Second-order bounds on the electric field gradient at O8 in 4-nitrophenolate

4-Nitrophenolate, C₆H₄NO₃⁻, has the SMILES [O-]c1ccc([N+](=O)[O-])cc1, whose order numbers its heavy atoms. It is held planar, with these (y, z) in Å: O1 (0, −3.22), C2 (0, −1.97), C3 (1.23, −1.18), C4 (1.22, 0.19), C5 (0, 0.91), N6 (0, 2.32), O7 (1.09, 2.93), O8 (−1.10, 2.93), C9 (−1.22, 0.19), C10 (−1.23, −1.18). Hydrogens lie on the outer bisectors, with C–H = 1.09 Å. Ĥ is the Coulomb Hamiltonian of 8 of its 12 valence π electrons (64 electrons in all are frozen) in 8 orbitals: π₃² π₄² π₅² π₆² of Hartree–Fock (RHF) in 6-31G, and the 4 virtual π combinations closest to the STO-3G space. Its rounded integrals define a finite-basis problem, not the continuum one. Energies are in Eh, with totals counted from E(RHF) = −508.258 Eh. The Fock levels are π₃ −0.308 (32% on O1), π₄ −0.291 (51% on O8), π₅ −0.222 (25% each on C10 and C3), π₆ −0.130 (27% on C5), π₇ 0.246 (34% on N6), π₈ 0.381, π₉ 0.414 (31% on C2) and π₁₀ 0.594 (21% on C2). Percentages are uncertified weights of orbitals on atoms and, below, of vectors in excitations i → a of the RHF determinant (only the largest are listed).

ψ is the lowest of 1764 ¹A′ states (in Cs), and A is the electric field gradient at O8, Σq(3x² − r²)/r⁵ over all other charges q, about that nucleus (in a.u.). Operators are projected on these states. Enclose ⟨A⟩ in ψ with a width quadratic in the error of the trial states φ: Ritz vectors in the Hartree–Fock determinant's Krylov spaces. A sharp floor under the second level may be used. Bounds are rounded outwards. Widths are taken from the printed bounds; other table entries, intermediate steps and diagnostics use unrounded values.

As exceptions, shares of the width and ratios quoted in the text come from the printed numbers. The bound s on the sine of φ's angle to ψ is rounded up.

The one-electron matrix of A has the rounded eigenvalues −3.055, 0.001 (×2), 0.002, 0.003, 0.005, 0.009, 0.015, and the nuclei and frozen electrons add 3.797. Filling the unrounded ones from either end with 4 pairs gives A₋ = −2.31 ≤ A ≤ A₊ = 3.87. The second ¹A′ level (77% π₆ → π₇), rounded down, is β = 0.116. A verified Cholesky factorization of Ĥ − β plus a rank-one term proves that only ψ lies below it (this step needs the whole matrix, and is not timed below). Let E and a be the means in φ, r = (Ĥ − E)φ, σ = ‖r‖ and f = (A − a)φ. By Temple and Eckart, the sine of φ's angle to ψ is at most s = σ/√(σ² + (β − E)²).

For x ⊥ φ, subtracting [Ĥ, |x⟩⟨φ| − |φ⟩⟨x|] from A leaves ⟨A⟩ unchanged since ψ is an eigenstate (the hypervirial theorem). In φ, the mean becomes a′ = a − 2⟨r, x⟩ and the spread ρ = ‖f − Kx‖, where K is Ĥ − E projected off φ. Splitting ψ along and across φ then puts ⟨A⟩ between a′ ∓ 2sρ + s²(A∓ − a′ ∓ 2σ‖x‖), and solving Kx ≈ f removes the term linear in s.

Krylov 8 has E = −0.0683 and σ = 0.003749, so s = 0.003749/√(0.003749² + 0.1843²) ≈ 0.0204. It has a = −0.03168, ‖f‖ = 1.770 and ⟨r, f⟩ = −0.000675. On f, K has mean 0.37336 and root mean square 0.39335, so the best multiple is x = (0.37336/0.39335²) f = 2.41 f, with ρ = 1.770×√(1 − (0.37336/0.39335)²) ≈ 0.557. With x minimizing ρ among m vectors f, Kf, …:
m | ms | ρ | ‖x‖ | a′ | 2sρ | lower | upper
0 | – | 1.77 | 0 | −0.03168 | 0.0720 | −0.11 | 0.05
1 | 6 | 0.557 | 4.27 | −0.02842 | 0.0227 | −0.053 | −0.004
2 | 16 | 0.296 | 4.94 | −0.02673 | 0.0121 | −0.040 | −0.013
4 | 28 | 0.160 | 5.30 | −0.02528 | 0.00649 | −0.033 | −0.017
8 | 42 | 0.0317 | 5.57 | −0.02375 | 0.00129 | −0.0261 | −0.0208
16 | 56 | 0.000473 | 5.59 | −0.02356 | 1.92×10⁻⁵ | −0.0246 | −0.0219
32 | 79 | 1.34×10⁻⁷ | 5.59 | −0.02356 | 5.46×10⁻⁹ | −0.0246 | −0.0219

At m = 16 the bounds are −0.02356 − 1.92×10⁻⁵ − 0.000414×(2.286 + 0.042) and −0.02356 + 1.92×10⁻⁵ + 0.000414×(3.894 + 0.042). The two terms in ρ are then 1.4% of the width, against 90% at m = 0. The last x is 46% π₄ → π₇, 27% π₆ → π₇ and 5.1% π₄ → π₉, and its largest contribution to a′ − a is 0.0078 (π₆ → π₇).

Diagonalization gives −0.02359, from which these errors are counted. Each row uses the first m within 15% of its best width, and the last column divides its width by 0.100, the distance from RHF's −0.124 to the uncertified true −0.024 (A₋ or A₊ marks a bound no better than that):
φ | dimension | σ | s | error of a | of the last a′ | width at m = 0 | m used | lower | upper | relative width
RHF | 1 | 0.235 | 0.897 | −0.10 | 0.028 | 6.2 | 0 | A₋ | A₊ | 62
Krylov 2 | 2 | 0.0948 | 0.474 | −0.085 | 0.0019 | 4.9 | 8 | −0.9 | 1.2 | 21
Krylov 4 | 4 | 0.0231 | 0.126 | −0.053 | 0.00071 | 0.99 | 16 | −0.07 | 0.05 | 1.2
Krylov 6 | 6 | 0.0108 | 0.0586 | −0.023 | 0.00015 | 0.45 | 16 | −0.032 | −0.009 | 0.23
Krylov 8 | 8 | 0.00375 | 0.0204 | −0.0081 | 3.3×10⁻⁵ | 0.16 | 16 | −0.0246 | −0.0219 | 0.027
Krylov 12 | 12 | 0.000997 | 0.00541 | −0.0017 | 1.8×10⁻⁶ | 0.039 | 16 | −0.02367 | −0.02347 | 0.0020

For RHF the commutator gains less than 15%. From Krylov 2 to Krylov 12, s falls 88-fold, the plain width 130-fold and the corrected one 10000-fold. The RHF value, −0.124156, is first excluded by Krylov 4, and Krylov 12 proves that correlation in this space raises ⟨A⟩ by 0.10048 to 0.10069 a.u. ⟨A⟩ is negative, as Krylov 6 is the first to prove. Of the uncertified shift, 0.100, changes of occupation (chiefly π₄ −0.058, π₅ −0.050, π₆ −0.045, π₇ +0.078 and π₈ +0.047) supply 0.033. The other 0.067 is off-diagonal, A_pq times the density matrix, with its largest terms from π₃–π₇ (2×0.305×0.0695 ≈ 0.042), π₆–π₇ (2×0.410×0.0339 ≈ 0.028) and π₄–π₇ (2×1.23×0.00393 ≈ 0.0097).